Raising a lower bound with T1 and T2 operators, a few at a time: 6 electrons in 6 orbitals of 2-azetidinone with its C2–C3 bond stretched to 1.70 Å

2-azetidinone (C₃H₅NO, SMILES O=C1CCN1, with its heavy atoms numbered from the left), with its C2–C3 bond stretched from 1.53 to 1.70 Å. Bond lengths in Å: O–C2 1.19; C2–N 1.34. We keep 6 electrons in 6 delocalized RHF/6-31G orbitals, named by their main parts, and freeze the other 32. Filled in the mean field: 1 = σ(C2–N) + σ(C2–C3), 2 = σ(C2–N) − σ(C2–C3), 3 = π(O–C2). Empty: 4 = π*(O–C2), 5 = σ*(C2–C3), 6 = σ*(C2–N).

Let a_p and b_p remove an up and a down electron from orbital p, and E_pq = a_p†a_q + b_p†b_q. Then H = Σ h_pq E_pq + ½ Σ (pq|rs) (E_pq E_rs − δ_qr E_ps) is defined by these rounded integrals, with h_pq = h_qp and (pq|rs) = (qp|rs) = (rs|pq). Any others are set to zero. That can drop small repulsion integrals, apart from their mean field, which we add to h. With that and the rounding, this H is only a model of the active space. Energies are in millihartree.
h11 = −3324, h22 = −2650, h33 = −2449, h44 = −2308, h55 = −2051, h66 = −2062, h12 = −27, h15 = −138, h16 = −221, h25 = 339, h26 = −5, h34 = 214, h56 = 32
(11|11) = 733, (11|22) = 468, (11|33) = 338, (11|44) = 479, (11|55) = 434, (11|66) = 678, (22|22) = 553, (22|33) = 322, (22|44) = 411, (22|55) = 540, (22|66) = 446, (33|33) = 612, (33|44) = 492, (33|55) = 351, (33|66) = 370, (44|44) = 533, (44|55) = 427, (44|66) = 498, (55|55) = 572, (55|66) = 426, (66|66) = 684
(12|12) = 80, (14|14) = 31, (15|15) = 29, (16|16) = 143, (24|24) = 18, (25|25) = 139, (26|26) = 42, (34|34) = 136, (45|45) = 23, (46|46) = 35, (56|56) = 27
(11|12) = 84, (11|15) = 33, (11|25) = −90, (11|26) = −54, (11|34) = −97, (11|56) = 20, (22|12) = −58, (22|15) = 24, (22|16) = 41, (22|25) = −15, (22|26) = 15, (22|34) = −74, (22|56) = 17, (33|15) = 19, (33|16) = 58, (33|25) = −80, (33|26) = 27, (33|34) = 111, (33|56) = −42, (44|15) = 38, (44|16) = 68, (44|25) = −106, (44|34) = −22, (44|56) = −16, (55|12) = −70, (55|15) = 27, (55|16) = 71, (55|26) = 30, (55|34) = −62, (66|12) = 85, (66|15) = 28, (66|25) = −106, (66|26) = −41, (66|34) = −85
(12|15) = −17, (12|16) = −45, (12|25) = −19, (12|26) = −24, (13|14) = −16, (13|46) = −15, (14|45) = 17, (14|46) = 24, (15|16) = 24, (15|25) = −41, (15|34) = −16, (16|25) = −38, (16|26) = 53, (16|34) = −24, (24|45) = −18, (25|34) = 25, (25|56) = 24, (26|56) = −19, (34|56) = −17, (36|46) = −15

E₀ is the lowest energy of this finite-basis H for 6 electrons with total spin 0. ⟨H⟩ is linear in the moments γ_pq = ⟨E_pq⟩ and Γ(pq|rs) = ⟨E_pq E_rs⟩ − δ_qr γ_ps, the spin-free one- and two-electron reduced density matrices (RDMs). As H is real, we can take the state to be real, with γ_pq = γ_qp and Γ(pq|rs) = Γ(rs|pq) = Γ(qp|sr). Minimizing ⟨H⟩ over all values of the moments that meet a chosen set of necessary conditions is a semidefinite program, and gives a lower bound (the variational 2-RDM method, or bootstrap).

Our operators are the excitations E_pq, the triplet excitations M_pq = √6 b_p†a_q, the singlet pairs S_pq = b_q a_p + b_p a_q, the triplet pairs T_pq = √6 a_q a_p, the hole pairs S† and T†, and c_p = √2 a_p and c†. The square roots only clear fractions. Averaging a state over all directions of its spin leaves γ and Γ unchanged, so we always do so, for trial states too. Then γ and Γ determine the averages of our operators' products, through ⟨a_p†a_q⟩ = γ_pq/2, ⟨a_p†b_r†b_s a_q⟩ = [2Γ(pq|rs) + Γ(ps|rq)]/6 and ⟨a_p†a_r†a_s a_q⟩ = [Γ(pq|rs) − Γ(ps|rq)]/6, and the same with a and b exchanged.

The N-representability conditions that we impose are:
- Sum rules, two for the number of electrons and one for the total spin: Σ γ_pp = 6, Σ_r Γ(pq|rr) = 5γ_pq and Σ_r Γ(pr|rq) = −γ_pq.
- The square O†O has ⟨O†O⟩ ≥ 0 for every real combination O of the operators in a chosen basis, so that their moment matrix ⟨A†B⟩ is positive semidefinite. It has a block for each type of operator, and the constant 1 counts as type E. Complete blocks give the P (S, T), Q (S†, T†) and G (E, M) conditions.

For a cubic operator O, the three-body terms cancel in the anticommutator {O†, O} = O†O + OO†, which we take as its square. So ⟨{O†, O}⟩ ≥ 0 is one more condition on the same moments (Erdahl). Cubic operators in the basis get blocks of their own, with entries ⟨{A†, B}⟩. The blocks Ec and Ma hold the products E_pq c_r (spin 1/2) and M_pq a_r (spin 3/2), and if complete they give the T2 condition. Sc and Ta hold S_pq c_r (spin 1/2) and T_pq a_r (spin 3/2), and give T1. Not all are independent, as S_pq c_r + S_qr c_p + S_rp c_q = 0. As in the T2′ condition, block Ec can also take linear operators L′ and L″, through ⟨(O + L′)†(O + L′) + (O + L″)(O + L″)†⟩ ≥ 0. We still write this as ⟨{O†, O}⟩, counting L′ and L″ among O's terms and marking them, as in c1′ and c1″.

This H is small enough to diagonalize, so we do that first. To make a trial state, we take the main kets of the exact lowest state, and optimize and round their amplitudes. This trial state, which we don't normalize, gives an upper bound. In its kets, pq creates the singlet pair a_p†b_q† + a_q†b_p†, and pp creates a_p†b_p†.
ψ = 1000|11 22 33⟩ − 136|11 22 44⟩ − 104|11 33 55⟩ − 54|22 33 66⟩ − 30|11 22 34⟩ − 25|12 33 55⟩ + 25|12 33 66⟩ − 19|11 33 66⟩ + 15|11 44 55⟩ − 14|11 25 34⟩ + 14|16 25 33⟩ − 13|22 33 44⟩ − 11|11 33 44⟩ − 11|22 33 55⟩ − 9|22 33 56⟩ + 8|15 22 34⟩ + 8|16 22 34⟩ + 8|22 44 66⟩ + 8|33 55 66⟩ − 4|11 25 44⟩ − 4|11 26 44⟩ + 4|11 34 55⟩ + 4|12 44 55⟩ − 3|11 33 56⟩ − 3|12 44 66⟩ + 2|11 25 33⟩ + 2|11 44 66⟩ − 2|13 22 46⟩ − 2|15 22 33⟩ + 2|15 22 44⟩ − 2|16 25 44⟩ − 2|16 34 55⟩ + 2|22 34 66⟩ + 2|22 44 55⟩ − |11 26 34⟩ − |11 34 56⟩ + |12 34 55⟩ − |12 34 66⟩ + |15 33 66⟩ + |16 33 55⟩ + |22 44 56⟩ + |25 34 66⟩ − |26 33 55⟩
Its energy is U ≈ −10648.351, and its correlation energy, counted from its first ket, is 52. The orbitals hold 1.99, 1.97, 1.96, 0.04, 0.03 and 0.01 electrons. By the gap we mean U minus the lower bound, and by a gain or loss a rise or fall of the lower bound. We also use E₀ to judge our progress and decide when to stop.

We start with every linear and quadratic operator in the basis. The bound is then −10651.98.

At each step we look for single operators or small groups that would rule out the current minimizer, and shortlist them, mainly by cheap estimates that use ψ. We try each candidate by solving again, and keep the one that raises the bound most per operator. Those that we show or work through are picked afterwards: the winner, and a sample that favours large gains and violations. Choices are made before rounding, and ties or very near ties are broken arbitrarily. Gains, losses and computed bounds follow from the rounded gaps, so a very small gain or loss shows as zero. Moments, matrix entries, weights and other diagnostics are each rounded from unrounded values, so they can disagree in the last digits, or show as zero when small. Numbers are computed in floating point unless they are called proved. Proved bounds are rounded outwards, and the windows between them come from the printed numbers, as do percentages. By the minimizer we mean the optimal moments, taken near their analytic centre if they aren't unique.

Step 1. The gap is 3.63. We try 40 candidates, and show 5.
The off-diagonal moments that lower the minimizer's energy most, relative to ψ, are Γ(34|34) = −0.277 (−0.266 in ψ; coefficient 136 in ⟨H⟩, counting every term with this moment), Γ(25|25) = −0.215 (−0.205 in ψ; coefficient 139 in ⟨H⟩) and Γ(16|16) = −0.117 (−0.108 in ψ; coefficient 143 in ⟨H⟩).
Gains from some candidates: M31a5 and M31a6 → 0.11; M31a5, M31a6 and M32a5 → 0.22; M42a5 → 0.00; S33c5, S33c6 and S44c5 → 0.03; T23a5, T23a6 and T35a6 → 0.13.
A larger group can help where its members can't. So when progress is slow, we may also add many of a block's operators at once, and repeatedly drop those that the certificate needs least. Of the groups along the way that are small enough for one step (never over 14) and keep over 15% of the gain that the pruning starts with, we take the one that gains most per operator. Blocks that are hardly violated or lack fewer than four operators are left out. A dash means that the operators added gain too little to be worth pruning, or that pruning left no such group. In blocks Ec, Ma and Sc the pruning starts from only 64 of the missing operators.
block | lowest eigenvalue if complete | missing operators | gain from all | group left by pruning | its gain | per operator
Ec | −0.076 | 228 | 3.51 | E11c3, E33c3, E34c4, E55c3, E56c3, c3″ | 0.37 | 0.062
Ma | −0.049 | 90 | 2.93 | M11a5, M11a6, M12a5, M13a4, M21a5, M22a6, M23a4, M34a5, M34a6, M41a4, M42a4, M43a5, M43a6, M51a2 | 0.82 | 0.059
Sc | −0.060 | 90 | 2.89 | S11c6, S22c5, S22c6, S25c1, S33c5, S33c6, S34c2, S44c2, S44c5, S44c6, S55c6 | 0.78 | 0.071
Ta | −0.015 | 20 | 0.97 | T13a5, T14a5, T14a6, T23a5, T24a5, T35a6 | 0.57 | 0.10
We keep T13a5, T14a5, T14a6, T23a5, T24a5 and T35a6.

The dual solution is a certificate: it writes ⟨H⟩ as the bound plus nonnegative terms, such as weighted squares. A term's slack is its value in ψ, so the slacks add up to the gap and show where the bound, or ψ, falls short. In a tight certificate, an operator's square can therefore have a large weight only if the operator nearly annihilates ψ. A certificate's split into squares isn't unique, so squares that we quote in different places can come from different splits.

Step 2. The gap is 3.06. We try 38 candidates, and show 5.
Slack in each block or other part of the certificate, leaving out any that rounds to zero: E 1.47, M 0.50, S 0.30, S† 0.34, T 0.09, T† 0.05, Ta 0.31.
Terms with most slack, taking at most one from each block: the square of E33 + 0.96 E34 + 0.87 E44 − 2.31 + … with weight 182 has 0.5; the square of M13 − 0.93 M45 + 0.91 M14 − 0.78 M23 + … with weight 1.3 has 0.21.
Gains from some candidates: M34a5, M42a4, M43a5 and M53a4 → 0.27; S33c2, S34c5 and S44c2 → 0.07; S33c2, S34c5, S44c2 and S55c2 → 0.18; S33c5 and S44c5 → 0.04; T12a3 → 0.04.
We again add many operators at once and prune them. In blocks Ec, Ma and Sc the pruning starts from only 64 of the missing operators.
block | lowest eigenvalue if complete | missing operators | gain from all | group left by pruning | its gain | per operator
Ec | −0.074 | 228 | 2.94 | E11c5, E25c2, E34c2, E35c3, E52c2, c5′ | 0.16 | 0.027
Ma | −0.045 | 90 | 2.36 | M13a4, M23a4, M34a5, M34a6, M41a3, M42a4, M43a5, M43a6, M53a4, M61a6, M63a4 | 0.85 | 0.077
Sc | −0.056 | 90 | 2.32 | S11c2, S13c4, S14c3, S22c1, S33c1, S33c2, S44c1, S44c2, S46c3, S55c1, S55c2, S56c1, S66c1 | 0.72 | 0.055
Ta | −0.0046 | 14 | 0.40 | T12a4, T13a4, T13a6, T15a6, T23a6, T34a5, T34a6, T45a6 | 0.37 | 0.046
We keep M13a4, M23a4, M34a5, M34a6, M41a3, M42a4, M43a5, M43a6, M53a4, M61a6 and M63a4.

If a square averages to −v at the minimizer, forcing it up to zero should raise the bound by about kv²/2, where k is its stiffness. A new operator often gains more than that, since it allows other squares too. One extra solve gives the stiffness of every square: 1/k = gᵀ(∇²Φ)⁻¹g, where g is the gradient of that average with respect to the independent moments, and Φ = −μ Σ log det is the interior-point solver's barrier, summed over the blocks and scalar inequalities, at the central path's point with μ = gap/200.

Step 3. The gap is 2.208. We try 29 candidates, and show 10.
Slack by part: E 0.86, M 0.35, S 0.17, S† 0.13, T 0.04, T† 0.01, Ma 0.42, Ta 0.23.
Terms with most slack: the square of E34 + 0.66 E33 + 0.55 E44 − 1.65 + … with weight 194 has 0.33; the square of M61a6 − 0.44 M53a4 − 0.28 M43a5 + 0.28 M13a4 + … with weight 56 has 0.27; the square of M44 + 0.73 M33 − 0.29 M16 + 0.22 M22 + … with weight 96 has 0.19.
(a) The minimizer has γ44 = 0.0431 (0.0401 in ψ) and γ66 = 0.0115 (0.0104 in ψ). For A = T14a6, B = T23a5, C = T24a6 and D = T35a6,
⟨{A†, A}⟩ = 6 − 3γ11 − 3γ44 − 3γ66 + Γ(11|44) + Γ(11|66) − Γ(14|41) − Γ(16|61) + Γ(44|66) − Γ(46|64) = 0.0058
⟨{A†, B}⟩ = 0, ⟨{B†, B}⟩ = 6 − 3γ22 − 3γ33 − 3γ55 + Γ(22|33) + Γ(22|55) − Γ(23|32) − Γ(25|52) + Γ(33|55) − Γ(35|53) = 0.006
⟨{A†, C}⟩ = −3γ12 + Γ(12|44) + Γ(12|66) − Γ(14|42) − Γ(16|62) = −0.0164, ⟨{B†, C}⟩ = Γ(34|56) − Γ(36|54) = 0.0045, ⟨{C†, C}⟩ = 6 − 3γ22 − 3γ44 − 3γ66 + Γ(22|44) + Γ(22|66) − Γ(24|42) − Γ(26|62) + Γ(44|66) − Γ(46|64) = 0.052
⟨{A†, D}⟩ = Γ(13|45) − Γ(15|43) = 0.0194, ⟨{B†, D}⟩ = −3γ26 − Γ(23|36) − Γ(25|56) + Γ(26|33) + Γ(26|55) = −0.008, ⟨{C†, D}⟩ = Γ(23|45) − Γ(25|43) = −0.024, ⟨{D†, D}⟩ = 6 − 3γ33 − 3γ55 − 3γ66 + Γ(33|55) + Γ(33|66) − Γ(35|53) − Γ(36|63) + Γ(55|66) − Γ(56|65) = 0.100
So O = A − 0.3B + 0.3C − 0.15D has ⟨{O†, O}⟩ = −0.0018, against 0.0026 in ψ.
Adding T24a6 would give the enlarged matrix the lowest eigenvalue −0.0018, whose eigenvector's square has stiffness 24000, which suggests a gain of 0.039. It gains 0.066.
(b) The minimizer has γ44 = 0.0431 (0.0401 in ψ) and Γ(22|44) = 0.067 (0.078 in ψ). For A = S14c3, B = S24c3 and C = S46c3,
⟨{A†, A}⟩ = 4 − 2γ11 − 2γ33 − 2γ44 + Γ(11|33) + 2Γ(11|44) + 2Γ(14|41) + Γ(33|44) = 0.001
⟨{A†, B}⟩ = −2γ12 + Γ(12|33) + 2Γ(12|44) + 2Γ(14|42) = 0.005, ⟨{B†, B}⟩ = 4 − 2γ22 − 2γ33 − 2γ44 + Γ(22|33) + 2Γ(22|44) + 2Γ(24|42) + Γ(33|44) = 0.006
⟨{A†, C}⟩ = −2γ16 + 2Γ(14|46) + Γ(16|33) + 2Γ(16|44) = −0.004, ⟨{B†, C}⟩ = −2γ26 + 2Γ(24|46) + Γ(26|33) + 2Γ(26|44) = 0.004, ⟨{C†, C}⟩ = 4 − 2γ33 − 2γ44 − 2γ66 + Γ(33|44) + Γ(33|66) + 2Γ(44|66) + 2Γ(46|64) = 0.004
So O = A − 0.7B + 0.7C has ⟨{O†, O}⟩ = −0.011, against 0.0064 in ψ.
Adding S14c3, S24c3 and S46c3 would give eigenvalue −0.0056 and stiffness 5300, so we expect 0.083. They gain 0.066, though none of them helps alone.
Gains from other candidates: M11a2 → 0.005; M31a3 → 0.023; M32a4 → 0.058; M33a5 → 0.059; M41a4 → 0.037; M55a6 → 0.008; M62a6 → 0.022; T12a4 → 0.065.
We keep T24a6, which takes three electrons from σ(C2–N) − σ(C2–C3), π*(O–C2) and σ*(C2–N). Since T24a6 takes an electron from the nearly empty σ*(C2–N), and its adjoint puts an electron into the nearly full σ(C2–N) − σ(C2–C3), both nearly annihilate ψ, and its square averages to only 0.069 there. The new certificate has T24a6 in the square of T23a5 − 0.46 T14a6 − 0.29 T13a5 − 0.15 T24a6 + …, with weight 107, and its cross terms with T24a6 supply −44 of the coefficient −54 of γ12 in ⟨H⟩.

Step 4. The gap is 2.142. We try 29 candidates, and show 8.
Off the diagonal, the energy is lowered most by Γ(25|25) = −0.214 (−0.205 in ψ; coefficient 139 in ⟨H⟩), γ34 = −0.0534 (−0.0507 in ψ; coefficient 428 in ⟨H⟩) and Γ(33|34) = −0.063 (−0.059 in ψ; coefficient 222 in ⟨H⟩).
The minimizer has Γ(24|42) = −0.034 (−0.039 in ψ; coefficient 18 in ⟨H⟩) and Γ(44|44) = 0.0394 (0.0370 in ψ). For A = M42a4, B = M43a5, C = M32a4 and D = M34a5,
⟨{A†, A}⟩ = 3γ44 − Γ(22|44) − 2Γ(24|42) − 3Γ(44|44) = 0.0117
⟨{A†, B}⟩ = Γ(23|45) − Γ(25|43) = −0.0294, ⟨{B†, B}⟩ = 3γ44 − 2Γ(33|44) + Γ(33|55) − Γ(34|43) − Γ(35|53) − 2Γ(44|55) − Γ(45|54) = 0.146
⟨{A†, C}⟩ = 3γ34 − 2Γ(22|34) − Γ(23|42) − 3Γ(34|44) = −0.0310, ⟨{B†, C}⟩ = 0, ⟨{C†, C}⟩ = 3γ33 − 2Γ(22|33) + Γ(22|44) − Γ(23|32) − Γ(24|42) − 2Γ(33|44) − Γ(34|43) = 0.146
⟨{A†, D}⟩ = Γ(24|35) + 2Γ(25|34) = −0.108, ⟨{B†, D}⟩ = −3Γ(34|34) = 0.811, ⟨{C†, D}⟩ = Γ(23|35) + Γ(24|45) + 2Γ(25|33) − Γ(25|44) = 0.01, ⟨{D†, D}⟩ = 3γ33 − 2Γ(33|44) − 2Γ(33|55) − Γ(34|43) − Γ(35|53) + Γ(44|55) − Γ(45|54) = 5.83
So O = A + 0.4B + 0.2C − 0.04D has ⟨{O†, O}⟩ = −0.0032, against 0.0076 in ψ.
Adding M32a4 would give eigenvalue −0.0038 and stiffness 6300, so we expect 0.045. It gains 0.076.
Other candidates:
add | lowest eigenvector of the enlarged matrix | eigenvalue −v | eigenvector's square in ψ | k | kv²/2 | gain
M21a6 | 0.6 M63a4 + 0.6 M23a4 + 0.3 M43a6 − 0.2 M21a6 + … | −0.00031 | 0.0017 | 73000 | 0.004 | 0.011
M33a5 | 0.6 M13a4 − 0.6 M33a5 + 0.3 M42a4 + 0.2 M43a5 + … | −0.0068 | 0.0025 | 2000 | 0.046 | 0.059
M41a4 | 0.7 M41a4 − 0.6 M53a4 − 0.3 M61a6 − 0.2 M43a6 + … | −0.0068 | 0.0026 | 1600 | 0.037 | 0.054
M42a3 | 0.8 M42a4 + 0.4 M43a5 + 0.3 M23a4 + 0.03 M42a3 + … | −0.0039 | 0.0050 | 6300 | 0.048 | 0.075
M44a5 | 0.7 M44a5 + 0.6 M13a4 + 0.2 M42a4 + 0.2 M43a5 + … | −0.0066 | 0.0028 | 2100 | 0.046 | 0.067
M51a6 | 0.9 M61a6 + 0.3 M53a4 − 0.3 M51a6 − 0.2 M63a4 + … | −0.00050 | 0.0018 | 44000 | 0.006 | 0.013
T12a3 | 0.8 T24a5 − 0.3 T23a5 + 0.3 T14a6 − 0.015 T12a3 + … | −0.0013 | 0.0015 | 53000 | 0.045 | 0.084
We keep T12a3, which takes three electrons from σ(C2–N) + σ(C2–C3), σ(C2–N) − σ(C2–C3) and π(O–C2). The new certificate has T12a3 in the square of T24a5 − 0.72 T23a5 − 0.34 T14a5 − 0.009 T12a3 + …, with weight 91.

Step 5. The gap is 2.058. We try 30 candidates, and show 10.
The minimizer has Γ(11|56) = −0.003 (0.002 in ψ; coefficient 40 in ⟨H⟩) and Γ(66|66) = 0.0102 (0.0090 in ψ). For A = M61a6, B = M51a6 and C = M43a6,
⟨{A†, A}⟩ = 3γ66 − Γ(11|66) − 2Γ(16|61) − 3Γ(66|66) = 0.00117
⟨{A†, B}⟩ = 3γ56 − 2Γ(11|56) − Γ(15|61) − 3Γ(56|66) = 0.00270, ⟨{B†, B}⟩ = 3γ55 − 2Γ(11|55) + Γ(11|66) − Γ(15|51) − Γ(16|61) − 2Γ(55|66) − Γ(56|65) = 0.0092
⟨{A†, C}⟩ = −2Γ(13|46) − Γ(16|43) = −0.0106, ⟨{B†, C}⟩ = −2Γ(13|45) − Γ(15|43) = −0.0003, ⟨{C†, C}⟩ = 3γ44 − 2Γ(33|44) + Γ(33|66) − Γ(34|43) − Γ(36|63) − 2Γ(44|66) − Γ(46|64) = 0.134
So O = A − 0.3B + 0.1C has ⟨{O†, O}⟩ = −0.00038, against 0.0024 in ψ.
Adding M51a6 would give eigenvalue −0.00066 and stiffness 40000, so we expect 0.009. It gains 0.019.
Other candidates:
add | eigenvector | −v | in ψ | k | kv²/2 | gain
M11a5 | M13a4 + 0.3 M11a5 + 0.08 M53a4 + 0.06 M42a4 + … | −0.00080 | 0.0017 | 17000 | 0.005 | 0.016
M11a6 | 0.8 M61a6 + 0.3 M23a4 − 0.3 M13a4 − 0.2 M11a6 + … | −0.00031 | 0.0018 | 110000 | 0.005 | 0.014
M33a5 | 0.6 M13a4 − 0.6 M33a5 + 0.3 M42a4 + 0.2 M63a4 + … | −0.0068 | 0.0024 | 2000 | 0.046 | 0.060
M41a4 | 0.6 M53a4 − 0.6 M41a4 + 0.3 M61a6 + 0.2 M43a6 + … | −0.0063 | 0.0026 | 1800 | 0.036 | 0.048
M42a3 | 0.8 M42a4 + 0.4 M43a5 + 0.3 M23a4 + 0.03 M42a3 + … | −0.0039 | 0.0046 | 6600 | 0.050 | 0.078
M44a5 | 0.7 M44a5 + 0.6 M13a4 + 0.2 M42a4 + 0.2 M43a5 + … | −0.0061 | 0.0023 | 2100 | 0.039 | 0.068
M44a6 | 0.6 M44a6 − 0.5 M42a4 + 0.4 M53a4 − 0.3 M61a6 + … | −0.0026 | 0.0039 | 3900 | 0.013 | 0.026
S14c3, S24c3, S46c3 | 0.7 S14c3 + 0.5 S46c3 − 0.5 S24c3 | −0.0053 | 0.0032 | 6500 | 0.091 | 0.065
T12a5, T12a6 | 0.7 T12a6 + 0.7 T12a5 | −0.0044 | 0.00001 | 10000 | 0.10 | 0.124
We keep M42a3, which takes two electrons from σ(C2–N) − σ(C2–C3) and π(O–C2) and puts one into π*(O–C2).

Step 6. The gap is 1.980. We try 30 candidates, and show 12.
(a) The minimizer has Γ(22|44) = 0.068 (0.078 in ψ) and Γ(26|33) = 0.010 (0.000 in ψ; coefficient 54 in ⟨H⟩). For A = S14c3, B = S24c3 and C = S46c3,
⟨{A†, A}⟩ = 4 − 2γ11 − 2γ33 − 2γ44 + Γ(11|33) + 2Γ(11|44) + 2Γ(14|41) + Γ(33|44) = 0.002
⟨{A†, B}⟩ = −2γ12 + Γ(12|33) + 2Γ(12|44) + 2Γ(14|42) = 0.0040, ⟨{B†, B}⟩ = 4 − 2γ22 − 2γ33 − 2γ44 + Γ(22|33) + 2Γ(22|44) + 2Γ(24|42) + Γ(33|44) = 0.003
⟨{A†, C}⟩ = −2γ16 + 2Γ(14|46) + Γ(16|33) + 2Γ(16|44) = −0.0041, ⟨{B†, C}⟩ = −2γ26 + 2Γ(24|46) + Γ(26|33) + 2Γ(26|44) = 0.004, ⟨{C†, C}⟩ = 4 − 2γ33 − 2γ44 − 2γ66 + Γ(33|44) + Γ(33|66) + 2Γ(44|66) + 2Γ(46|64) = 0.004
So O = A − 0.9B + 0.8C has ⟨{O†, O}⟩ = −0.013, against 0.0080 in ψ.
Adding S14c3, S24c3 and S46c3 would give eigenvalue −0.0051 and stiffness 6700, so we expect 0.087. They gain 0.058, though none of them helps alone.
(b) The minimizer has Γ(13|54) = −0.0024 (0.0002 in ψ; coefficient 0 in ⟨H⟩) and Γ(14|14) = −0.045 (−0.025 in ψ; coefficient 31 in ⟨H⟩). For A = M13a4, B = M33a5 and C = M41a3,
⟨{A†, A}⟩ = 3γ11 − 2Γ(11|33) − 2Γ(11|44) − Γ(13|31) − Γ(14|41) + Γ(33|44) − Γ(34|43) = 0.0033
⟨{A†, B}⟩ = −2Γ(13|54) − Γ(14|53) = 0.0050, ⟨{B†, B}⟩ = 3γ33 − 3Γ(33|33) − Γ(33|55) − 2Γ(35|53) = 0.015
⟨{A†, C}⟩ = 3Γ(14|14) = −0.134, ⟨{B†, C}⟩ = Γ(14|35) + 2Γ(15|34) = 0.06, ⟨{C†, C}⟩ = 3γ44 + Γ(11|33) − 2Γ(11|44) − Γ(13|31) − Γ(14|41) − 2Γ(33|44) − Γ(34|43) = 5.84
So O = A − 0.4B + 0.03C has ⟨{O†, O}⟩ = −0.0025, against 0.0026 in ψ.
Adding M33a5 would give eigenvalue −0.0051 and stiffness 2000, so we expect 0.026. It gains 0.038.
(c) The minimizer has Γ(11|56) = −0.002 (0.002 in ψ; coefficient 40 in ⟨H⟩) and γ55 = 0.0277 (0.0262 in ψ). For A = T12a5 and B = T12a6,
⟨{A†, A}⟩ = 6 − 3γ11 − 3γ22 − 3γ55 + Γ(11|22) + Γ(11|55) − Γ(12|21) − Γ(15|51) + Γ(22|55) − Γ(25|52) = 0.001
⟨{A†, B}⟩ = −3γ56 + Γ(11|56) − Γ(15|61) + Γ(22|56) − Γ(25|62) = −0.0047, ⟨{B†, B}⟩ = 6 − 3γ11 − 3γ22 − 3γ66 + Γ(11|22) + Γ(11|66) − Γ(12|21) − Γ(16|61) + Γ(22|66) − Γ(26|62) = 0.000
So O = A + B has ⟨{O†, O}⟩ = −0.0084, against 0.00002 in ψ.
Adding T12a5 and T12a6 would give eigenvalue −0.0041 and stiffness 11000, so we expect 0.092. They gain 0.119, though neither helps alone.
Gains from other candidates: M11a6 → 0.016; M15a6 → 0.046; M22a6 → 0.011; M32a4 → 0.021; M41a4 → 0.035; M44a5 → 0.050; M44a6 → 0.048; M51a6 → 0.019; M52a5 → 0.048.
We keep T12a5 and T12a6. Since T12a6 takes an electron from the nearly empty σ*(C2–N), and its adjoint puts an electron into the nearly full σ(C2–N) + σ(C2–C3), both nearly annihilate ψ, and its square averages to about 0 there. The new certificate has T12a6 in the square of T12a6 + 0.95 T12a5, with weight 27.

Step 7. The gap is 1.861. We try 31 candidates, and show 11.
(a) The minimizer has Γ(33|55) = 0.040 (0.050 in ψ). For A = S35c4 and B = S33c5,
⟨{A†, A}⟩ = 4 − 2γ33 − 2γ44 − 2γ55 + Γ(33|44) + 2Γ(33|55) + 2Γ(35|53) + Γ(44|55) = −0.0003
⟨{A†, B}⟩ = 2γ34 − 2Γ(33|34) + 2Γ(35|54) = 0.019, ⟨{B†, B}⟩ = 8 − 8γ33 − 4γ55 + 4Γ(33|33) + 4Γ(33|55) = 0.20
So O = A − 0.1B has ⟨{O†, O}⟩ = −0.0021, against 0.0019 in ψ.
Adding S33c5 and S35c4 would give eigenvalue −0.0021 and stiffness 10000, so we expect 0.022. They gain 0.019, and separately they gain 0.000 and 0.001.
(b) The minimizer has Γ(44|55) = 0.016 (0.002 in ψ) and Γ(44|44) = 0.0392 (0.0370 in ψ). For A = M44a5, B = M13a4, C = M43a5 and D = M41a3,
⟨{A†, A}⟩ = 3γ44 − 3Γ(44|44) − Γ(44|55) − 2Γ(45|54) = 0.0054
⟨{A†, B}⟩ = Γ(13|54) + 2Γ(14|53) = −0.0023, ⟨{B†, B}⟩ = 3γ11 − 2Γ(11|33) − 2Γ(11|44) − Γ(13|31) − Γ(14|41) + Γ(33|44) − Γ(34|43) = 0.0042
⟨{A†, C}⟩ = −3Γ(34|44) + Γ(34|55) − Γ(35|54) = −0.029, ⟨{B†, C}⟩ = −3Γ(14|54) = 0.003, ⟨{C†, C}⟩ = 3γ44 − 2Γ(33|44) + Γ(33|55) − Γ(34|43) − Γ(35|53) − 2Γ(44|55) − Γ(45|54) = 0.15
⟨{A†, D}⟩ = Γ(14|35) − Γ(15|34) = −0.064, ⟨{B†, D}⟩ = 3Γ(14|14) = −0.145, ⟨{C†, D}⟩ = Γ(13|35) + Γ(14|45) − Γ(15|33) + 2Γ(15|44) = 0.00, ⟨{D†, D}⟩ = 3γ44 + Γ(11|33) − 2Γ(11|44) − Γ(13|31) − Γ(14|41) − 2Γ(33|44) − Γ(34|43) = 5.84
So O = A + 0.8B + 0.2C + 0.03D has ⟨{O†, O}⟩ = −0.0058, against 0.0063 in ψ.
Adding M44a5 would give eigenvalue −0.0066 and stiffness 2000, so we expect 0.044. It gains 0.060.
Gains from other candidates: M11a5 → 0.010; M32a3 → 0.052; M32a4 → 0.026; M51a5 → 0.035; M52a5 → 0.057; T12a4 → 0.011; T13a4 → 0.006; T15a6 → 0.007; T23a4 → 0.009.
We keep M44a5, which takes two electrons from π*(O–C2) and σ*(C2–C3) and puts one into π*(O–C2).

Step 8. The gap is 1.801. We try 31 candidates, and show 9.
(a) For A = M32a3, B = M43a5 and C = M42a3,
⟨{A†, A}⟩ = 3γ33 − Γ(22|33) − 2Γ(23|32) − 3Γ(33|33) = 0.0073
⟨{A†, B}⟩ = Γ(23|45) + 2Γ(25|43) = 0.0243, ⟨{B†, B}⟩ = 3γ44 − 2Γ(33|44) + Γ(33|55) − Γ(34|43) − Γ(35|53) − 2Γ(44|55) − Γ(45|54) = 0.153
⟨{A†, C}⟩ = 3γ34 − 2Γ(22|34) − Γ(23|42) − 3Γ(33|34) = 0.177, ⟨{B†, C}⟩ = Γ(23|35) + Γ(24|45) − Γ(25|33) + 2Γ(25|44) = −0.01, ⟨{C†, C}⟩ = 3γ44 + Γ(22|33) − 2Γ(22|44) − Γ(23|32) − Γ(24|42) − 2Γ(33|44) − Γ(34|43) = 5.82
So O = A − 0.2B − 0.03C has ⟨{O†, O}⟩ = −0.0018, against 0.0026 in ψ.
Adding M32a3 would give eigenvalue −0.0047 and stiffness 4100, so we expect 0.045. It gains 0.075.
(b) The minimizer has Γ(44|55) = 0.015 (0.002 in ψ) and Γ(44|44) = 0.0391 (0.0370 in ψ). For A = M44a5, B = M42a4, C = M32a4 and D = M34a5,
⟨{A†, A}⟩ = 3γ44 − 3Γ(44|44) − Γ(44|55) − 2Γ(45|54) = 0.0077
⟨{A†, B}⟩ = 2Γ(24|45) + Γ(25|44) = 0.0010, ⟨{B†, B}⟩ = 3γ44 − Γ(22|44) − 2Γ(24|42) − 3Γ(44|44) = 0.011
⟨{A†, C}⟩ = Γ(23|45) + 2Γ(25|43) = 0.0243, ⟨{B†, C}⟩ = 3γ34 − 2Γ(22|34) − Γ(23|42) − 3Γ(34|44) = −0.0308, ⟨{C†, C}⟩ = 3γ33 − 2Γ(22|33) + Γ(22|44) − Γ(23|32) − Γ(24|42) − 2Γ(33|44) − Γ(34|43) = 0.150
⟨{A†, D}⟩ = 3γ34 − 3Γ(34|44) − 2Γ(34|55) − Γ(35|54) = −0.176, ⟨{B†, D}⟩ = Γ(24|35) + 2Γ(25|34) = −0.08, ⟨{C†, D}⟩ = Γ(23|35) + Γ(24|45) + 2Γ(25|33) − Γ(25|44) = 0.01, ⟨{D†, D}⟩ = 3γ33 − 2Γ(33|44) − 2Γ(33|55) − Γ(34|43) − Γ(35|53) + Γ(44|55) − Γ(45|54) = 5.82
So O = A − 0.5B − 0.3C + 0.02D has ⟨{O†, O}⟩ = −0.0041, against 0.0038 in ψ.
Adding M32a4 would give eigenvalue −0.0045 and stiffness 8400, so we expect 0.085. It gains 0.083.
Gains from other candidates: M12a6 → 0.010; M22a5 → 0.012; M52a5 → 0.048; M62a5 → 0.025; S14c3, S24c3 and S46c3 → 0.032; T13a4 → 0.007; T15a6 → 0.012.
We keep M32a4, which takes two electrons from σ(C2–N) − σ(C2–C3) and π*(O–C2) and puts one into π(O–C2).

Step 9. The gap is 1.718. We try 30 candidates, and show 10.
(a) The minimizer has γ55 = 0.0275 (0.0262 in ψ) and Γ(12|55) = 0.0107 (0.0121 in ψ; coefficient −140 in ⟨H⟩). For A = S15c6 and B = S25c6,
⟨{A†, A}⟩ = 4 − 2γ11 − 2γ55 − 2γ66 + 2Γ(11|55) + Γ(11|66) + 2Γ(15|51) + Γ(55|66) = 0.0012
⟨{A†, B}⟩ = −2γ12 + 2Γ(12|55) + Γ(12|66) + 2Γ(15|52) = −0.0040, ⟨{B†, B}⟩ = 4 − 2γ22 − 2γ55 − 2γ66 + 2Γ(22|55) + Γ(22|66) + 2Γ(25|52) + Γ(55|66) = 0.0058
So O = A + 0.6B has ⟨{O†, O}⟩ = −0.0015, against 0.0027 in ψ.
Adding S15c6 and S25c6 would give eigenvalue −0.0011 and stiffness 9100, so we expect 0.006. They gain 0.006, though neither helps alone.
(b) The minimizer has γ44 = 0.0425 (0.0401 in ψ) and Γ(24|63) = 0.0021 (0.0000 in ψ; coefficient 0 in ⟨H⟩). For A = T13a4 and B = T12a6,
⟨{A†, A}⟩ = 6 − 3γ11 − 3γ33 − 3γ44 + Γ(11|33) + Γ(11|44) − Γ(13|31) − Γ(14|41) + Γ(33|44) − Γ(34|43) = 0.0002
⟨{A†, B}⟩ = Γ(23|64) − Γ(24|63) = −0.0029, ⟨{B†, B}⟩ = 6 − 3γ11 − 3γ22 − 3γ66 + Γ(11|22) + Γ(11|66) − Γ(12|21) − Γ(16|61) + Γ(22|66) − Γ(26|62) = 0.0023
So O = A + 0.7B has ⟨{O†, O}⟩ = −0.0027, against 0.00071 in ψ.
Adding T13a4 would give eigenvalue −0.0029 and stiffness 6200, so we expect 0.026. It gains 0.023.
(c) The minimizer has Γ(14|46) = −0.0017 (0.0003 in ψ; coefficient 48 in ⟨H⟩) and Γ(24|63) = 0.0021 (0.0000 in ψ; coefficient 0 in ⟨H⟩). For A = M61a6, B = M23a4 and C = M44a6,
⟨{A†, A}⟩ = 3γ66 − Γ(11|66) − 2Γ(16|61) − 3Γ(66|66) = 0.0014
⟨{A†, B}⟩ = 0, ⟨{B†, B}⟩ = 3γ22 − 2Γ(22|33) − 2Γ(22|44) − Γ(23|32) − Γ(24|42) + Γ(33|44) − Γ(34|43) = 0.0017
⟨{A†, C}⟩ = −2Γ(14|46) − Γ(16|44) = 0.0047, ⟨{B†, C}⟩ = Γ(23|64) + 2Γ(24|63) = 0.0036, ⟨{C†, C}⟩ = 3γ44 − 3Γ(44|44) − Γ(44|66) − 2Γ(46|64) = 0.0105
So O = A + 0.7B − 0.6C has ⟨{O†, O}⟩ = −0.0027, against 0.0039 in ψ.
Adding M44a6 would give eigenvalue −0.0052 and stiffness 6100, so we expect 0.082. It gains 0.082.
Gains from other candidates: M12a6 → 0.015; M32a3 → 0.034; M32a3, M33a6 and M62a6 → 0.109; M33a5 → 0.021; M41a4 → 0.010; M62a5 → 0.043; T23a6 → 0.014.
We keep M44a6, which takes two electrons from π*(O–C2) and σ*(C2–N) and puts one into π*(O–C2).

Step 10. The gap is 1.636. We try 47 candidates, and show 7.
Terms with most slack: the square of E55 − 0.86 E12 + 0.83 E22 − 3.06 + … with weight 107 has 0.23; the square of T23a5 − 0.94 T24a5 − 0.68 T14a6 + 0.37 T14a5 + … with weight 64 has 0.14; the square of M42a4 − 0.87 M61a6 − 0.52 M63a4 − 0.49 M43a6 + … with weight 29 has 0.13.
Gains from some candidates: M15a6 → 0.040; M31a4 → 0.009; M41a4 → 0.049; S13c4, S14c3 and S46c3 → 0.003; S15c6, S22c5 and S25c6 → 0.009; S15c6, S25c6 and S55c1 → 0.011; T23a4 → 0.016.
We again add many operators at once and prune them. In blocks Ec, Ma and Sc the pruning starts from only 64 of the missing operators.
block | lowest eigenvalue if complete | missing operators | gain from all | group left by pruning | its gain | per operator
Ec | −0.010 | 228 | 1.513 | E11c6, E15c2, E21c5, E21c6, E25c2, E26c1, E26c2, E33c1, E41c4, c1′, c1″, c5″, c6″ | 0.080 | 0.0062
Ma | −0.0083 | 75 | 0.934 | M11a5, M11a6, M12a5, M12a6, M21a5, M21a6, M22a5, M22a6, M33a5, M51a2, M61a2 | 0.535 | 0.049
Sc | −0.0086 | 90 | 0.911 | S11c5, S11c6, S12c5, S12c6, S22c5, S22c6, S44c5, S44c6, S55c6 | 0.202 | 0.022
Ta | −0.0029 | 10 | 0.113 | – | – | –
We keep M41a4, which takes two electrons from σ(C2–N) + σ(C2–C3) and π*(O–C2) and puts one into π*(O–C2).

Step 11. The gap is 1.587. We try 50 candidates, and show 8.
Off the diagonal, the energy is lowered most by Γ(11|26) = 0.015 (0.002 in ψ; coefficient −108 in ⟨H⟩), Γ(25|25) = −0.213 (−0.205 in ψ; coefficient 139 in ⟨H⟩) and Γ(26|26) = −0.052 (−0.037 in ψ; coefficient 42 in ⟨H⟩).
add | eigenvector | −v | in ψ | k | kv²/2 | gain
M11a6, M52a5, M65a6 | 0.7 M65a6 + 0.5 M11a6 − 0.2 M63a4 − 0.2 M44a6 + … | −0.0024 | 0.00074 | 15000 | 0.043 | 0.070
M15a6 | 0.9 M61a6 − 0.2 M44a6 − 0.2 M41a4 − 0.011 M15a6 + … | −0.00070 | 0.0010 | 120000 | 0.029 | 0.038
M22a6 | 0.5 M44a5 − 0.5 M61a6 − 0.4 M42a4 − 0.1 M22a6 + … | −0.00012 | 0.0017 | 96000 | 0.001 | 0.004
M31a3 | 0.5 M31a3 − 0.5 M61a6 − 0.5 M53a4 + 0.4 M41a4 + … | −0.0012 | 0.0010 | 30000 | 0.022 | 0.045
M32a3 | 0.9 M32a3 − 0.3 M53a4 + 0.3 M41a4 − 0.2 M43a5 + … | −0.0015 | 0.0010 | 12000 | 0.014 | 0.026
M62a6 | 0.7 M61a6 − 0.3 M41a4 − 0.3 M44a5 + 0.2 M62a6 + … | −0.00022 | 0.0016 | 110000 | 0.003 | 0.008
T13a6 | 0.7 T23a5 − 0.6 T14a6 + 0.4 T13a6 − 0.2 T13a5 + … | −0.00065 | 0.0012 | 65000 | 0.014 | 0.033
T23a4 | 0.9 T23a4 − 0.4 T12a5 − 0.1 T12a6 | −0.0013 | 0.00085 | 13000 | 0.011 | 0.013
We keep M31a3, which takes two electrons from σ(C2–N) + σ(C2–C3) and π(O–C2) and puts one into π(O–C2).

Step 12. The gap is 1.542. We try 48 candidates, and show 5.
Gains from some candidates: M15a6 → 0.029; M22a5 → 0.005; M32a3 → 0.020; M51a5 and M51a6 → 0.024; T13a6 → 0.038.
We again add many operators at once and prune them. In blocks Ec, Ma and Sc the pruning starts from only 64 of the missing operators.
block | lowest eigenvalue if complete | missing operators | gain from all | group left by pruning | its gain | per operator
Ec | −0.010 | 228 | 1.419 | E11c6, E12c5, E15c1, E21c6, E22c5, E25c1, E26c1, E26c2, E33c1, E52c1, E52c2, c1′, c5″, c6″ | 0.042 | 0.0030
Ma | −0.0057 | 73 | 0.840 | M11a5, M11a6, M12a5, M12a6, M21a5, M21a6, M22a5, M22a6, M33a5, M51a2, M52a5, M61a2 | 0.499 | 0.042
Sc | −0.0074 | 90 | 0.817 | S11c2, S11c6, S22c1, S22c5, S22c6, S25c1, S25c6, S33c1, S44c1, S55c1, S55c2, S55c6, S66c1, S66c2 | 0.253 | 0.018
Ta | −0.0018 | 10 | 0.091 | – | – | –
We keep M11a5, M11a6, M12a5, M12a6, M21a5, M21a6, M22a5, M22a6, M33a5, M51a2, M52a5 and M61a2.

Step 13. The gap is 1.043. We try 27 candidates, and show 10.
Terms with most slack: the square of E34 + 0.61 E33 + 0.49 E44 − 1.71 + … with weight 154 has 0.14; the square of M42a4 − 0.86 M21a6 + 0.8 M53a4 + 0.62 M23a4 + … with weight 25 has 0.13.
add | eigenvector | −v | in ψ | k | kv²/2 | gain
M15a6 | 0.5 M61a6 + 0.5 M12a5 + 0.3 M21a5 − 0.009 M15a6 + … | −0.00027 | 0.00085 | 210000 | 0.008 | 0.013
M31a4 | 0.5 M11a6 − 0.5 M13a4 − 0.3 M23a4 + 0.1 M31a4 + … | −0.00034 | 0.00044 | 120000 | 0.007 | 0.013
M31a4, M33a6, M55a6 | 0.5 M33a5 + 0.4 M33a6 − 0.4 M55a6 + 0.2 M42a4 + … | −0.0023 | 0.0012 | 8400 | 0.022 | 0.072
T13a6 | 0.8 T23a5 + 0.4 T13a6 − 0.4 T14a6 − 0.2 T13a5 + … | −0.00088 | 0.0013 | 69000 | 0.027 | 0.055
M33a6 | 0.5 M33a6 + 0.5 M33a5 + 0.3 M44a6 + 0.3 M22a6 + … | −0.0012 | 0.0010 | 25000 | 0.018 | 0.055
M51a6 | 0.4 M12a5 − 0.4 M22a5 + 0.3 M61a6 − 0.2 M51a6 + … | −0.00033 | 0.00091 | 120000 | 0.007 | 0.017
M55a6 | 0.6 M55a6 − 0.4 M33a5 − 0.4 M21a6 + 0.2 M44a5 + … | −0.0014 | 0.0011 | 20000 | 0.020 | 0.055
M61a5 | 0.5 M12a5 + 0.5 M11a6 − 0.4 M11a5 + 0.05 M61a5 + … | −0.00018 | 0.0010 | 250000 | 0.004 | 0.010
T15a6 | 0.7 T12a6 + 0.5 T12a5 + 0.4 T15a6 | −0.00028 | 0.00020 | 97000 | 0.004 | 0.009
T25a6 | 0.8 T12a6 + 0.5 T12a5 − 0.2 T25a6 | −0.00010 | 0.000055 | 130000 | 0.001 | 0.003
We keep T13a6, which takes three electrons from σ(C2–N) + σ(C2–C3), π(O–C2) and σ*(C2–N).

Step 14. The gap is 0.988. We try 30 candidates, and show 6.
Slack by part: E 0.34, M 0.04, S 0.04, S† 0.08, T 0.01, Ma 0.34, Ta 0.14.
add | eigenvector | −v | in ψ | k | kv²/2 | gain
M33a6 | 0.5 M33a6 + 0.4 M33a5 + 0.3 M42a4 + 0.3 M44a6 + … | −0.0010 | 0.0010 | 29000 | 0.015 | 0.046
M55a6 | 0.6 M55a6 − 0.4 M33a5 − 0.3 M21a6 − 0.3 M42a4 + … | −0.0013 | 0.0011 | 22000 | 0.019 | 0.046
T13a4, T15a6, T25a6 | 0.7 T12a6 + 0.5 T12a5 + 0.4 T15a6 − 0.3 T25a6 + … | −0.00050 | 0.00023 | 70000 | 0.009 | 0.019
T15a6 | 0.7 T12a6 + 0.5 T12a5 + 0.4 T15a6 | −0.00031 | 0.00019 | 100000 | 0.005 | 0.012
T25a6 | 0.8 T12a6 + 0.4 T12a5 − 0.3 T25a6 | −0.00017 | 0.000090 | 80000 | 0.001 | 0.004
T45a6 | 0.9 T24a5 − 0.4 T14a5 + 0.2 T23a5 + 0.004 T45a6 + … | −0.000069 | 0.00059 | 580000 | 0.001 | 0.004
We keep M33a6, which takes two electrons from π(O–C2) and σ*(C2–N) and puts one into π(O–C2). The new certificate has M33a6 in the square of M22a6 + 0.95 M22a5 + 0.82 M21a6 + 0.71 M33a6 + 0.66 M33a5 + …, with weight 30, and its cross terms with M33a6 supply −28 of the coefficient −84 of Γ(33|56) in ⟨H⟩.

Step 15. The gap is 0.942. We try 29 candidates, and show 6.
Gains from some candidates: M11a2 → 0.016; M15a6 → 0.012; M31a4 → 0.016; M62a5 → 0.011; T15a6 → 0.017; M62a6 → 0.017.
We again add many operators at once and prune them. In blocks Ec and Sc the pruning starts from only 64 of the missing operators.
block | lowest eigenvalue if complete | missing operators | gain from all | group left by pruning | its gain | per operator
Ec | −0.0062 | 228 | 0.819 | – | – | –
Ma | −0.0015 | 60 | 0.240 | M15a6, M25a6, M51a5, M51a6, M52a6, M61a5, M62a5 | 0.098 | 0.014
Sc | −0.0029 | 90 | 0.266 | S11c5, S11c6, S12c5, S12c6, S22c5, S22c6, S33c5, S33c6, S34c2, S44c2, S44c5, S44c6, S55c6, S66c2 | 0.051 | 0.0036
Ta | −0.00068 | 9 | 0.040 | – | – | –
We keep T15a6, which takes three electrons from σ(C2–N) + σ(C2–C3), σ*(C2–C3) and σ*(C2–N).

In tables, O combines the new operators, and perhaps some already in the basis, so that its square has a negative average at the minimizer.

Steps 16 to 18, showing only what we keep:
step | gap | add | O | ⟨{O†, O}⟩ | in ψ | gain
16 | 0.925 | M11a2 | (no short one found with round coefficients and a sizeable violation) | – | – | 0.017
17 | 0.908 | M15a6, M21a2, M25a6, M51a6, M52a6 | M51a6 + 0.7 M21a2 + 0.7 M52a6 + 0.3 M11a2 − 0.04 M25a6 + 0.01 M15a6 | −0.00049 | 0.00032 | 0.067
18 | 0.841 | M62a5 | (no short one found with round coefficients and a sizeable violation) | – | – | 0.017

At step 3 we also tried adding many operators at once and pruning them, but got no better small group. With 49 operators added, the bound is −10649.175 and the gap is 0.824. We stop here, after trying two more steps and undoing them, because they gain little per operator. The first one's best candidate, M31a4, would gain only 0.007. Adding many operators at once and pruning them gives no better small group.

To judge what completing one block would gain, we can add up kv²/2 over the negative eigenvectors that it would have at the last minimizer:
block | lowest eigenvalue | Σ kv²/2 | gain
Ec | −0.0066 | 0.90 | 0.701
Ma | −0.0013 | 0.088 | 0.122
Sc | −0.0020 | 0.16 | 0.170
Ta | −0.00044 | 0.008 | 0.008
Completing every cubic block would leave a gap of 0.121.

To see which of the first 17 choices still matter, we take each out of the final basis in turn:
operators | gain when added | loss if removed now
T13a5, T14a5, T14a6, T23a5, T24a5, T35a6 | 0.57 | 0.501
M13a4, M23a4, M34a5, M34a6, M41a3, M42a4, M43a5, M43a6, M53a4, M61a6, M63a4 | 0.85 | 0.816
T24a6 | 0.066 | 0.039
T12a3 | 0.084 | 0.029
M42a3 | 0.078 | 0.047
T12a5, T12a6 | 0.119 | 0.008
M44a5 | 0.060 | 0.003
M32a4 | 0.083 | 0.032
M44a6 | 0.082 | 0.010
M41a4 | 0.049 | 0.007
M31a3 | 0.045 | 0.018
M11a5, M11a6, M12a5, M12a6, M21a5, M21a6, M22a5, M22a6, M33a5, M51a2, M52a5, M61a2 | 0.499 | 0.427
T13a6 | 0.055 | 0.041
M33a6 | 0.046 | 0.021
T15a6 | 0.017 | 0.003
M11a2 | 0.017 | 0.031
M15a6, M21a2, M25a6, M51a6, M52a6 | 0.067 | 0.077

The sum-of-squares certificate for the conditions that we chose, rounded to rational numbers and verified in exact arithmetic, proves E₀ ≥ −10649.176. These are some of its main squares:
weight | operator | slack
88 | M11a6 + 0.51 M11a5 + 0.45 M13a4 − 0.29 M12a5 + … | 0.05
85 | T23a5 − 0.39 T14a6 − 0.31 T24a5 − 0.27 T13a5 + … | 0.09
82 | M61a6 + 0.41 M21a6 + 0.37 M12a5 + 0.33 M11a2 + … | 0.04
35 | M51a6 − 0.84 M53a4 + 0.8 M21a2 + 0.63 M52a6 + … | 0.05
31 | M12a5 + 0.78 M63a4 − 0.65 M22a6 + 0.65 M21a5 + … | 0.05
27 | M42a4 − 0.39 M23a4 + 0.35 M52a5 + 0.34 M33a6 + … | 0.05

With the trial state, we have proved −10649.176 ≤ E₀ ≤ −10648.351, a window of 0.825, or 1.6% of ψ's correlation energy. Our earlier diagonalization gave E₀ ≈ −10648.434, so the lower bound is off by 0.742 and the upper by 0.083.